A one-dimensional atom A₂BC with contact forces

The real line holds two bosons A of mass 9 and charge −1, one particle B of mass 1 and charge 1 and a fixed centre C of charge 1. H = Σpᵢ²/2mᵢ + Σgᵢⱼδ(xᵢ − xⱼ) over six pairs (ħ = 1), with the charges' products g(AA) = 1, g(AB) = −1, g(AC) = −1 and g(BC) = 1. Is A₂BC stable, and where is the bottom E of its spectrum?

Decimal bounds, including those on the margin of stability, are rounded outwards (lower ones down, upper ones up). Percentages come from the printed bounds.

A pair of reduced mass μ has the cusp exp(−κ|x|), with κ = −μg: κ(AA) = −1 × 9/2 = −9/2, κ(AB) = 1 × 9/10 = 9/10, κ(AC) = 1 × 9 = 9 and κ(BC) = −1 × 1 = −1. So AB is bound at −½ × 9/10 × 1 = −9/20 and AC is bound at −½ × 9 × 1 = −9/2.

Share each particle's kinetic energy equally among its attractive pairs (two for A, two for B), which then have reduced masses μ(AB) = 9/5 and μ(AC) = 18. Dropping the AA and BC repulsion leaves E ≥ −Σμg²/2 = −99/5 = −19.8000.

Barta: E is at least the least Hψ/ψ of any positive ψ. The product ψ of the six cusps cancels every δ, and decays in each gap at the rate a = Σκ of the pairs spanning it. With vᵢ = −∂ᵢ ln ψ/mᵢ, the six orderings up to reflection have
ordering | a | v | Hψ/ψ = −Σ½mv² | probability, rounded to sum to 1
AABC | 27/5, 99/5, 17 | −3/5, −8/5, 14/5, 0 | −81/50 − 288/25 − 98/25 = −853/50 | 0.0060
AACB | 27/5, 99/5, 4/5 | −3/5, −8/5, 0, 4/5 | −81/50 − 288/25 − 8/25 = −673/50 | 0.1273
ABAC | 27/5, 22/5, 17 | −3/5, 1, −7/5, 0 | −81/50 − 1/2 − 441/50 = −547/50 | 0.0269
ABCA | 27/5, 22/5, 27/5 | −3/5, 1, 0, 3/5 | −81/50 − 1/2 − 81/50 = −187/50 | 0.0849
ACAB | 27/5, 22/5, 4/5 | −3/5, 0, 2/5, 4/5 | −81/50 − 18/25 − 8/25 = −133/50 | 0.5729
BAAC | 4/5, 22/5, 17 | −4/5, −2/5, −7/5, 0 | −8/25 − 18/25 − 441/50 = −493/50 | 0.1820
The least value, in AABC, proves E ≥ −853/50 = −17.0600. The probabilities go as 1/Πa, and averaging with their unrounded values gives E ≤ −5.7463.

The v need not be a gradient. Squaring ∂ᵢ + mᵢvᵢ proves E ≥ −max Σ½mv² whenever the separation speeds of two neighbours, before and after their exchange, add up to at least −2g: −2 for AA, 2 for AB, 2 for AC and −2 for BC. The centre C keeps v = 0. The optimum rounds to this, with v reversed and negated in mirror images.
ordering | v | Σ½mv²
AABC | 0, −0.87, 2.59, 0 | 6.7601
AACB | −0.19, −1.19, 0, 0.59 | 6.70895
ABAC | −0.64, 0.43, −1.03, 0 | 6.7097
ABCA | −0.67, 1, 0, 0.97 | 6.7541
ACAB | −0.84, 0, 0.81, 1.14 | 6.77745
BAAC | −1.09, −0.16, −1.16, 0 | 6.76445
In ACAB, for instance, AC has 0.84 + 1.16 = 2 with CAAB, CA has 0.81 + 1.19 = 2 with AACB and AB has 0.33 + 1.67 = 2 with ACBA. Hence E ≥ −6.77745.

For an upper bound, let the rate in a gap depend freely on the two groups that it separates: a = 6.6 for A–ABC, 0.97 for B–A₂C, 16 for C–A₂B, 17.9 for A₂–BC and 5.9 for AB–AC.
ordering | probability, rounded to sum to 1 | v | Σ½mv² | contacts Σga
AABC | 0.0102 | −11/15, −113/90, 1.9, 0 | 11.32 | 6.6 − 17.9 + 16 = 4.7
AACB | 0.1673 | −11/15, −113/90, 0, 0.97 | 9.984 | 6.6 − 17.9 + 0.97 = −10.33
ABAC | 0.0308 | −11/15, 0.7, −101/90, 0 | 8.332 | −6.6 − 5.9 − 16 = −28.5
ABCA | 0.0746 | −11/15, 0.7, 0, 11/15 | 5.085 | −6.6 + 5.9 − 6.6 = −7.3
ACAB | 0.5077 | −11/15, 0, 493/900, 0.97 | 4.241 | −6.6 − 5.9 − 0.97 = −13.47
BAAC | 0.2094 | −0.97, −493/900, −101/90, 0 | 7.488 | −0.97 + 5.9 − 16 = −11.07
The unrounded entries give E ≤ −6.1171, and sums of 3, 8 and 24 such functions, with identical particles told apart and then symmetrized, give −6.1725, −6.2656 and −6.3137 (1.5 s).

Against E ≤ −6.3137, relative gaps are 214% for shared kinetic energy, 170% for Barta and 6.9% for the unrounded v, whose bound is −6.7520 (20 ms). Dropping the AA repulsion lowers that to −9.548. Dropping the BC repulsion lowers that to −7.773. Uncertified, the optimum's multipliers (and the trial state) give probability 0.380 (0.469) to ACAB, 0.222 (0.205) to BAAC and 0.256 (0.200) to AACB, the trial state's three likeliest orderings, while ⟨δ⟩ is 1.01 (2.04) for AA, 0.90 (0.88) for AB, 6.69 (6.83) for AC and 0.66 (0.74) for BC.

The same bound on the fragments gives thresholds of at least −6.2501 for B + A₂C, −99/20 for AB + AC, at least −4.5109 for A + ABC, at least −1.2023 for C + A₂B and 0 for A₂ + BC. So A₂BC is stable, by at least 0.0636, or about 1.0% of |E|.